Metropolis dynamics of an Ising chain with second-neighbour coupling

Each site of an infinite chain has a spin + or −. A configuration's weight has a factor 3/2 for each pair of equal neighbours and 1/2 for each equal pair at distance 2. Each site flips at the rate min(1, new weight/old weight). Bound the generator's gap Δ in equilibrium.

All bounds are rounded outwards (lower ones down, upper ones up), and the certificate's g − Σa is rounded down. The percentage width comes from the printed bounds, as does the percentage after “at least”, which is rounded down.

Minus the generator is H = Σhᵢ, where hᵢ flips site i (the dot), and is a projector times the sum g of its two rates:
context | + → − | − → + | g
++·++ | 1 | 9/16 | 25/16
++·+− −+·++ | 4/9 | 1 | 13/9
++·−+ +−·++ | 1 | 1/4 | 5/4
++·−− +−·+− −+·−+ −−·++ | 1 | 1 | 2
+−·−+ | 1 | 1/9 | 10/9
+−·−− −−·−+ | 1 | 4/9 | 13/9
−+·+− | 1/9 | 1 | 10/9
−+·−− −−·+− | 1/4 | 1 | 5/4
−−·−− | 9/16 | 1 | 25/16

Path coupling gives Δ ≥ κ if a one-site difference between two copies always heals faster, by κ, than it spreads. It spreads to a neighbour at the difference of that neighbour's two flip rates. The worst contexts, one for each net rate:
context | healing rate | spreading rates at offsets −2,−1,1,2 | net
+−−+·+−−+ | 10/9 | 3/4, 0, 0, 3/4 | −7/18
++−−·−++− | 13/9 | 3/4, 5/9, 0, 3/4 | −11/18
++−−·+−−+ | 5/4 | 3/4, 5/36, 5/16, 3/4 | −101/144
++++·−++− | 5/4 | 5/9, 5/9, 5/16, 3/4 | −133/144
++−−·−−++ | 25/16 | 3/4, 5/9, 5/9, 3/4 | −151/144
So it fails.

On 2 free sites (in parentheses) between fixed ones, the slowest blocks of H are
++(++,+−,−+,−−)++ (and 1 more with this spectrum): [[32,−16,−16,0], [−9,25,0,−16], [−9,0,25,−16], [0,−4,−4,8]]/16, characteristic polynomial x(16x − 25)(32x² − 130x + 105), eigenvalues 0, (65 − √865)/32, 25/16, (65 + √865)/32
++(++,+−,−+,−−)−+ (and 3 more with this spectrum): [[52,−36,−16,0], [−9,45,0,−36], [−36,0,72,−36], [0,−36,−4,40]]/36, characteristic polynomial x(324x³ − 1881x² + 3436x − 1955), eigenvalues 0, 1.15, 1.93, 2.73
+−(++,+−,−+,−−)+− (and 1 more with this spectrum): [[40,−4,−36,0], [−36,72,0,−36], [−9,0,18,−9], [0,−4,−36,40]]/36, characteristic polynomial x(9x − 10)(18x² − 65x + 55), eigenvalues 0, 10/9, (65 − √265)/36, (65 + √265)/36
+−(++,+−,−+,−−)−+ (and 1 more with this spectrum): [[18,−9,−9,0], [−9,18,0,−9], [−9,0,18,−9], [0,−4,−4,8]]/9, characteristic polynomial x(x − 2)(9x² − 44x + 42), eigenvalues 0, (22 − √106)/9, 2, (22 + √106)/9

On 3 free sites, the slowest blocks of H are
++(+++,++−,+−+,+−−,−++,−+−,−−+,−−−)+− (and 3 more with this spectrum): [[352,−64,−144,0,−144,0,0,0], [−144,352,0,−144,0,−64,0,0], [−81,0,369,−144,0,0,−144,0], [0,−36,−144,324,0,0,0,−144], [−81,0,0,0,241,−16,−144,0], [0,−144,0,0,−144,432,0,−144], [0,0,−36,0,−36,0,108,−36], [0,0,0,−144,0,−16,−144,304]]/144, eigenvalues 0, 1.01, 1.21, 2.05, 2.25, …
+−(+++,++−,+−+,+−−,−++,−+−,−−+,−−−)+− (and 1 more with this spectrum): [[68,−16,−16,0,−36,0,0,0], [−36,108,0,−36,0,−36,0,0], [−36,0,108,−36,0,0,−36,0], [0,−36,−36,108,0,0,0,−36], [−9,0,0,0,49,−4,−36,0], [0,−36,0,0,−36,108,0,−36], [0,0,−4,0,−36,0,49,−9], [0,0,0,−16,0,−16,−36,68]]/36, characteristic polynomial x(324x³ − 2349x² + 5081x − 3021)(324x⁴ − 3645x³ + 14243x² − 23155x + 13264), eigenvalues 0, 0.975, 1.41, 2.11, 2.61, …

A short certificate, checked exactly, is M = 0.5{h₁,h₂} + 0.5{h₂,h₃} + {h₁,h₃} + ΣᵢΣ_P aᵢ(P) g(P) Pᵢ ≥ 0, where h = Σg(P) P, with one projector P for each context:
context | g | a₁, a₂, a₃ | g − Σa
++·++, −−·−− | 25/16 | 0.49, 0.04, 0.49 | 0.5425
++·+−, −−·−+ | 13/9 | 0.45, 0.05, 0.4 | 0.544
++·−+, −−·+− | 5/4 | 0.43, 0.04, 0.24 | 0.54
++·−−, −−·++ | 2 | 0.7, 0.08, 0.68 | 0.54
+−·++, −+·−− | 5/4 | 0.25, 0.04, 0.42 | 0.54
+−·+−, −+·−+ | 2 | 0.7, 0.06, 0.7 | 0.54
+−·−+, −+·+− | 10/9 | 0.3, −0.05, 0.32 | 0.541
+−·−−, −+·++ | 13/9 | 0.4, 0.05, 0.45 | 0.544
The anticommutators have total weight 1 at each distance up to 2, as in H², and farther terms commute and have products ≥ 0. So the translates of M add up to at most H² − 0.54H, and Δ ≥ 0.54.

The transfer matrix on ++, +−, −+, −− is [[3,4,0,0], [0,0,2,6], [6,2,0,0], [0,0,4,3]]/4. From (8x² − 2x + 9)(8x² − 10x − 9) = 0 its top eigenvalue is (5 + √97)/8, with left vector (1, 0.7374, 0.7374, 1) and right (1, 1.106, 1.106, 1). Unrounded, these give P(+++) = 0.111, P(++−) = 0.164, P(+−+) = 0.061, P(+−−) = 0.164, P(−++) = 0.164, P(−+−) = 0.061, P(−−+) = 0.164, P(−−−) = 0.111.

Upper bounds. A test function Σₓe^(ikx)uₓ gives Δ ≤ f/S, its Dirichlet form over its variance, per site. Below, [w] is 1 where the string w occurs and 0 elsewhere. For u = spin at k = π/2, f sums probability × rate × |change|² over one direction of each move that contributes: ++(−→+)++ 0.0323 × 9/16 × 4; ++(−→+)+− 0.0119 × 1 × 4; ++(−→+)−+ 0.0715 × 1/4 × 4; ++(−→+)−− 0.0484 × 1 × 4; −+(−→+) 0.0605 × 1 × 4; +−(−→+)++ 0.0715 × 1/4 × 4; +−(−→+)+− 0.0263 × 1 × 4; +−(−→+)−+ 0.0395 × 1/9 × 4; +−(−→+)−− 0.0268 × 4/9 × 4; −−(−→+)+ 0.0663 × 1 × 4; −−(−→+)−+ 0.0268 × 4/9 × 4; −−(−→+)−− 0.0182 × 1 × 4. S is the Fourier sum of the covariances at all distances, and both come from unrounded values. The best few distinct bounds from each length of string, with k the best multiple of π/2 or π/3 for each u:
u | mean | covariance at distance 0, 1, … | k | S | f | Δ ≤
spin | 0 | 1.00, 0.102, −0.313 | π/2 | 1.874 | 1.255 | 0.670
[++] | 0.275 | 0.200, 0.0354, −0.0309 | π/2 | 0.284 | 0.314 | 1.11
[+++] | 0.111 | 0.0989, 0.0326, 0.00579 | π/3 | 0.1442 | 0.2811 | 1.95
[++−] | 0.164 | 0.137, −0.0269, −0.0269 | π/2 | 0.223 | 0.291 | 1.31
[++−−] | 0.120 | 0.106, −0.0144, −0.0144, −0.0144 | π/2 | 0.155 | 0.221 | 1.43
Optimizing u on 3, 4, 5, 7, 9 sites (4, 8, 16, 64, 256 parameters, 0.5 s) gives Δ ≤ 0.635, 0.634, 0.6254, 0.6247, 0.6246 at k = 11π/24.

Lower bounds. Let εₘ be the least nonzero level of m consecutive terms with the worst fixed boundary. Terms more than 2 apart commute, so their products are ≥ 0, and ‖h‖ ≤ 2. Squaring the block and adding its translates, as Knabe did, then gives Δ ≥ (mεₘ − 2² × 2)/(m − 2), which no length below makes positive. More flexibly, a semidefinite program makes Σᵢⱼhᵢhⱼ/(m − |i − j|) − γΣhᵢ/m + Y⊗1 − 1⊗Y ≥ 0 on the block, where Y acts on the excited states of m − 1 terms, within each class of strings that they connect. Over all translates Y cancels and only distant products are missing, so H² ≥ γH and Δ ≥ γ.
m | largest matrix | εₘ ≥ | that boundary | unknowns in Y | γ | seconds
3 | 8 | 0.9748 | +−…+− | 96 | 0.562 | 0.05
4 | 16 | 0.8990 | ++…−− | 448 | 0.589 | 0.1
5 | 32 | 0.8710 | +−…−+ | 1920 | 0.6161 | 2
6 | 64 | 0.8034 | ++…++ | – | not run | 0.03
7 | 128 | 0.8041 | +−…+− | – | not run | 0.1
8 | 256 | 0.7510 | ++…−− | – | not run | 0.5

What mattered at m = 5. Each version of that inequality is limited by a worst block state (uncertified), whose products at distance 0, 1, … add up to about the best γ, in units of its energy. With Y = 0 it has 24, <1, 52, <1, 24% of its energy on successive terms (averaged over degenerate states), whereas Y forces equal shares.
version | % of its energy in the leading contexts | products by distance | γ
Y = 0 | ++·−−: 16, −−·++: 16, ++·++: 12, −−·−−: 12, the rest: 44 | 1.633, −0.020, −1.182, 0.004, 0.011 | 0.445
no products beyond distance 2 | ++·−−: 10, −−·++: 10, ++·−+: 9, +−·++: 9, the rest: 62 | 1.554, −0.080, −0.890 | 0.584
full | ++·−−: 11.6, −−·++: 11.6, ++·−+: 8.0, +−·++: 8.0, the rest: 60.8 | 1.584, −0.082, −0.905, 0.006, 0.013 | 0.6161

So 0.6161 ≤ Δ ≤ 0.6246, a width of 1.4% of the upper bound. The level ε₈ exceeds Δ by at least 20%.